A relativistic kinetic energy with a quadratic-plus-quartic potential in three dimensions

(a) A particle in three dimensions has H = √(p² + M²) + V with M = 0 and V = 4r⁴ − 4r² (ħ = c = 1). Enclose its lowest energy E₀ with angular momentum ℓ = 1.
(b) As in (a), with ℓ = 3.

Bounds are rounded outwards (lower ones down, upper ones up), and Kato's constant is rounded down. Gaps and percentages come from the rounded numbers as printed.

(a) Writing ψ = rYf(r), with Y a spherical harmonic, makes f a radial function in 5 dimensions, on which |p| acts as it does there. As e^(−t|p|) preserves positivity, Barta's |p| ≥ (|p|φ)/φ holds for φ > 0. On the Poisson kernel b(b² + r²)^(−3), and on its integral over b, |p| acts as −∂/∂b.

Kato's inequality has the constant π/2 > 25/16 here, so |p| ≥ (25/16)/r. With U = V + (25/16)/r,
  r(U − 905/972) = 4r⁵ − 4r³ − 905r/972 + 25/16 = (r − 5/6)²(4r³ + 1463r²/225 + 548r/135 + 9/4) + 37r⁴/225 ≥ 0
so E₀ ≥ 905/972 > 0.93.

φ = (1 + r²)^(−2) gives |p| ≥ 4/(1 + r²). With U = V + 4/(1 + r²),
  (r² + 1)(U − 3/2) = 4r⁶ − 11r²/2 + 5/2 = (r² − 2/3)²(4r² + 119/24) + (3/8)(r² − 8/9)² ≥ 0
so E₀ ≥ 3/2 = 1.5.

φ = (1 + r²)^(−3) gives |p| ≥ (5 − r²)/(1 + r²). With U = V + (5 − r²)/(1 + r²),
  (r² + 1)(U − 13/8) = 4r⁶ − 53r²/8 + 27/8 = (r² − 3/4)²(4r² + 6) + r²/8 ≥ 0
so E₀ ≥ 13/8 > 1.62.

Upper bound. The state f = e^(−a²r²/2) has ⟨H⟩ = 8a/(3√π) + 35/a⁴ − 10/a². That is least near a = 2.06, and a = 2 gives E₀ ≤ 16/(3√π) + 35/16 − 5/2 = 16/(3√π) − 5/16 < 2.70.

So 1.62 ≤ E₀ ≤ 2.70, a gap of 30% of the height above M + min V (3.59). Numerically (uncertified) E₀ ≈ 2.588. On the same scale the lower bounds 0.93, 1.50 and 1.62 miss it by 46%, 30% and 27%, and the upper by 3.1%.

(b) Writing ψ = r³Yf(r), with Y a spherical harmonic, makes f a radial function in 9 dimensions, on which |p| acts as it does there. On the Poisson kernel b(b² + r²)^(−5), and on its integral over b, |p| acts as −∂/∂b.

Kato's inequality has the constant 9π/8 > 7/2 here, so |p| ≥ (7/2)/r. With U = V + (7/2)/r,
  r(U − 16/5) = 4r⁵ − 4r³ − 16r/5 + 7/2 = (r − 9/10)²(4r³ + 36r²/5 + 4120r/729 + 350/81) + 1247r³/18225 + 67r²/3375 ≥ 0
so E₀ ≥ 16/5 = 3.2.

φ = (1 + r²)^(−4) gives |p| ≥ 8/(1 + r²). With U = V + 8/(1 + r²),
  (r² + 1)(U − 19/5) = 4r⁶ − 39r²/5 + 21/5 = (r² − 5/6)²(4r² + 28/15) + (24/5)(r² − 7/9)² ≥ 0
so E₀ ≥ 19/5 = 3.8.

φ = (1 + r²)^(−5) gives |p| ≥ (9 − r²)/(1 + r²). With U = V + (9 − r²)/(1 + r²),
  (r² + 1)(U − 31/8) = 4r⁶ − 71r²/8 + 41/8 = (r² − 7/8)²(4r² + 6) + (r² − 23/32)² + 15/1024 ≥ 0
so E₀ ≥ 31/8 > 3.87.

Upper bound. The state f = e^(−a²r²/2) has ⟨H⟩ = 128a/(35√π) + 99/a⁴ − 18/a². That is least near a = 2.45, and a = 5/2 gives E₀ ≤ 64/(7√π) + 1584/625 − 72/25 < 4.82.

So 3.87 ≤ E₀ ≤ 4.82, a gap of 17% of the height above M + min V (5.74). Numerically (uncertified) E₀ ≈ 4.735. On the same scale the lower bounds 3.20, 3.80 and 3.87 miss it by 27%, 16% and 15%, and the upper by 1.5%.